Squares of differential operators for a quartic dispersion

(a) On the line, with p = −i d/dx, let H = p⁴ + 3px²p + 4x⁴ + 3x². Enclose E₀, the infimum of ⟨H⟩.
(b) As in (a), with H = p⁴ + 3px²p + 6x⁴ + 3x².

Bounds are rounded outwards (lower ones down, upper ones up). Gaps and percentages come from the rounded numbers as printed.

(a) H is real, so take ψ real. Products are reduced by parts: ∫fψψ′ = −½∫f′ψ², ∫fψ′ψ″ = −½∫f′ψ′² and ∫fψψ″ = ∫(½f″ψ² − fψ′²).

The squares
  ‖ψ″ − (3/2)x²ψ + (4/3)ψ‖² = ⟨p⁴ + 3px²p − (8/3)p² + (9/4)x⁴ − 4x² − 11/9⟩
  (7/4)‖x²ψ − (8/21)ψ‖² = ⟨(7/4)x⁴ − (4/3)x² + 16/63⟩
  (8/3)‖ψ′ + (7/4)xψ‖² = ⟨(8/3)p² + (49/6)x² − 14/3⟩
  (1/6)‖xψ‖² = ⟨(1/6)x²⟩
add up to ⟨H − 355/63⟩, so E₀ ≥ 355/63 > 5.634.

Mixing xψ′ into the squares does better:
  ‖ψ″ + 2x²ψ + (66/25)xψ′ + (36/25)ψ‖² = ⟨p⁴ + (1856/625)px²p − (138/25)p² + 4x⁴ − (252/25)x² + 284/125⟩
  (19/625)‖xψ′ − (1/19)ψ‖² = ⟨(19/625)px²p + 4/2375⟩
  (138/25)‖ψ′ + (106/69)xψ‖² = ⟨(138/25)p² + (22472/1725)x² − 212/25⟩
  (91/1725)‖xψ‖² = ⟨(91/1725)x²⟩
These add up to ⟨H − 2948/475⟩, so E₀ ≥ 2948/475 > 6.206.

The state e^(−3x²/4) has ⟨p⁴⟩ = 27/16, ⟨px²p⟩ = 3/4, ⟨x⁴⟩ = 1/3 and ⟨x²⟩ = 1/3, so E₀ ≤ 27/16 + 9/4 + 4/3 + 1 = 301/48 < 6.271.

So 6.206 ≤ E₀ ≤ 6.271, a gap of 1.4% of the height above the least value of H's Weyl symbol (4.76). Numerically (uncertified) E₀ ≈ 6.2571. On the same scale the lower bounds 5.634 and 6.206 miss it by 13% and 1.1%, and the upper by 0.29%.

(b) The squares
  ‖ψ″ − (3/2)x²ψ + (4/3)ψ‖² = ⟨p⁴ + 3px²p − (8/3)p² + (9/4)x⁴ − 4x² − 11/9⟩
  (15/4)‖x²ψ − (16/45)ψ‖² = ⟨(15/4)x⁴ − (8/3)x² + 64/135⟩
  (8/3)‖ψ′ + (15/8)xψ‖² = ⟨(8/3)p² + (75/8)x² − 5⟩
  (7/24)‖xψ‖² = ⟨(7/24)x²⟩
add up to ⟨H − 776/135⟩, so E₀ ≥ 776/135 > 5.748.

Mixing xψ′ into the squares does better:
  ‖ψ″ + (7/3)x²ψ + (8/3)xψ′ + (5/3)ψ‖² = ⟨p⁴ + (22/9)px²p − 6p² + (49/9)x⁴ − (98/9)x² + 3⟩
  (5/9)‖x²ψ + (4/5)xψ′ − (2/5)ψ‖² = ⟨(16/45)px²p + (5/9)x⁴ − (16/9)x² + 4/15⟩
  (1/5)‖xψ′ + (1/3)ψ‖² = ⟨(1/5)px²p − 2/45⟩
  6‖ψ′ + (29/18)xψ‖² = ⟨6p² + (841/54)x² − 29/3⟩
  (5/54)‖xψ‖² = ⟨(5/54)x²⟩
These add up to ⟨H − 58/9⟩, so E₀ ≥ 58/9 > 6.444.

The state e^(−5x²/6) has ⟨p⁴⟩ = 25/12, ⟨px²p⟩ = 3/4, ⟨x⁴⟩ = 27/100 and ⟨x²⟩ = 3/10, so E₀ ≤ 25/12 + 9/4 + 81/50 + 9/10 = 514/75 < 6.854.

So 6.444 ≤ E₀ ≤ 6.854, a gap of 7.7% of the height above the least value of H's Weyl symbol (5.32). Numerically (uncertified) E₀ ≈ 6.8228. On the same scale the lower bounds 5.748 and 6.444 miss it by 20% and 7.1%, and the upper by 0.59%.